The Hartree–Fock weight in SiP⁻, from energy moments

SiP⁻ has a bond of 2.01 Å, with z pointing from Si to P. Ĥ is the Coulomb Hamiltonian of 10 electrons (20 more are frozen) in 8 orbitals: 7σ² 8σ² 9σ² 3π⁴ of Hartree–Fock (RHF) in aug-cc-pVDZ, and the 3 virtual combinations closest to the STO-3G space. Its rounded integrals define a finite-basis problem, not the continuum one. Energies are in mEh, with totals counted from E(RHF) = −629.673 Eh. The Fock levels are 7σ −580 (66% on P), 8σ −302 (56% on Si), 9σ −130 (55% on Si), 3π −106 (65% on P), 4π 377 (65% on Si) and 10σ 685 (55% on Si). Percentages are uncertified weights of orbitals on atoms and, below, of vectors in excitations i → a of the RHF determinant (only the largest are listed).

ψ is the lowest of 328 ¹A₁ states (in C₂v), with energy E₀. Bound w = |⟨Φ|ψ⟩|², for the RHF determinant Φ, from its Lanczos coefficients a_k (diagonal) and b_k, which encode its energy moments, and a sharp floor under the second level. Bounds are rounded outwards. Widths are taken from the printed bounds; other table entries, intermediate steps and diagnostics use unrounded values.

As exceptions, (V/D)², the share of the variance and the share of the slack come from the printed numbers.

The second ¹A₁ level (95% 3π → 4π), rounded down, is β = 171. A verified Cholesky factorization of Ĥ − β plus a rank-one term proves that only ψ lies below it (this step needs the whole matrix, and is not timed below). So w is Φ's whole weight below 171. These are the heaviest excitations in ψ, each with the norm V and mean energy D of its part of ĤΦ, and the first-order weight (V/D)² (all uncertified):
excitation | coupling V | energy D | (V/D)² | weight in ψ
3π² → 4π² | 157 | 767 | 0.042 | 0.035
9σ 3π → 4π 10σ | 137 | 1026 | 0.018 | 0.010
8σ² → 4π² | 76 | 883 | 0.0074 | 0.0055
7σ 3π → 4π 10σ | 89 | 1380 | 0.0042 | 0.0039
3π → 4π | 0 | – | 0 | 0.0015

Their V² make up 80% of the variance, b₁² = 267.49². With a₁ = 0, Cantelli's inequality gives w ≥ 171²/(171² + 267.49²) ≈ 0.290. Next, a₂ = 1224.81, so the Ritz values are 612.405 ∓ √(612.405² + 267.49²) = −55.87 and 1280.68. As E₀ is below the first, averaging (Ĥ − 1280.68)² in Φ gives w ≤ (267.49² + 1280.68²)/1336.55² ≈ 0.959 (Gauss). For the other side, the pivots of the Lanczos matrix minus β start from d₁ = −171, with d₂ = 1224.81 − 171 + 267.49²/171 = 1472.2. Closing the chain with a* = β + b₂²/d₂ = 171 + 541.73²/1472.2 = 370.3 makes β an eigenvalue, with the levels −101.6, 171 and 1525.7 (Gauss–Radau) and the lowest eigenvector (1, −0.3797, 0.4359). No spectrum with these moments has less weight below β (Chebyshev–Markov–Stieltjes), so w ≥ 1/(1 + 0.3797² + 0.4359²) ≈ 0.749.

Repeating this for 10 steps (0.5 ms to find a_k and b_k), the lowest levels also enclose E₀ (Lehmann, Ritz). The last column uses the uncertified w = 0.93468:
k | a_k | b_k | d_k | a* | E₀ ≥ | E₀ ≤ | w ≥ | w ≤ | width/(1 − w)
1 | 0 | 267 | −171 | −247 | −418.5 | 0 | 0.290 | 1 | 11
2 | 1225 | 542 | 1472 | 370 | −101.6 | −55.8 | 0.749 | 0.959 | 3.2
3 | 1934 | 855 | 1564 | 638 | −71.9 | −62.7 | 0.887 | 0.945 | 0.89
4 | 2186 | 1088 | 1548 | 936 | −67.0 | −64.2 | 0.919 | 0.940 | 0.32
5 | 2414 | 1127 | 1478 | 1030 | −65.68 | −64.77 | 0.9289 | 0.9369 | 0.12
6 | 2513 | 1034 | 1483 | 891 | −65.25 | −64.96 | 0.9328 | 0.9358 | 0.046
7 | 1913 | 861 | 1022 | 897 | −65.140 | −65.046 | 0.9339 | 0.9351 | 0.018
8 | 1880 | 800 | 983 | 821 | −65.105 | −65.074 | 0.93440 | 0.93482 | 0.0064
9 | 2020 | 963 | 1198 | 945 | −65.093 | −65.082 | 0.93456 | 0.93473 | 0.0026
10 | 2314 | 848 | 1369 | 696 | −65.0880 | −65.0852 | 0.934648 | 0.934696 | 0.00073

At k = 3, 82% of the slack is in the lower bound, whose spectrum puts 0.069 at 171. The true second level has no weight, and the heaviest excited levels have 0.0077 at 588 (54% 3π² → 4π²), 0.0094 at 913 (18% 9σ 3π → 4π 10σ) and 0.0065 at 1109 (36% 9σ² → 10σ²), uncertified. Lowering β to 53 or −18 would leave w ≥ 0.773 or 0.394. Knowing E₀ = −65.09 would give Eckart's w ≥ 171/236.09 ≈ 0.724, and Gordon's w ≤ 1/(1 + (65.09/267.49)²) ≈ 0.945, and then [0.908, 0.938] at k = 2, [0.9288, 0.9358] at k = 3 and [0.9328, 0.9351] at k = 4.

Varying Si–P, with new orbitals each time:
Si–P | b₁ | a₂ | b₂ | β | w ≥ (Cantelli) | w at k = 2 | w later | heaviest excitation
1.70 Å | 253 | 1380 | 564 | 257 | 0.508 | [0.859, 0.970] | [0.9525, 0.9553] at k = 5 | 2.5% 3π² → 4π²
2.01 Å | 267 | 1225 | 542 | 171 | 0.290 | [0.749, 0.959] | [0.9328, 0.9358] at k = 6 | 3.5% 3π² → 4π²
2.40 Å | 284 | 1066 | 543 | 87 | 0.086 | [0.522, 0.942] | [0.8972, 0.9014] at k = 7 | 4.7% 3π² → 4π²
2.70 Å | 292 | 984 | 562 | 37 | 0.015 | [0.317, 0.930] | [0.8605, 0.8637] at k = 9 | 5.4% 3π² → 4π²
3.20 Å | 219 | 784 | 469 | −19 | none | [0.059, 0.937] | [0.6088, 0.6116] at k = 13 | 14% 9σ 3π → 4π 10σ

So w falls at each step from 1.70 Å to 3.20 Å.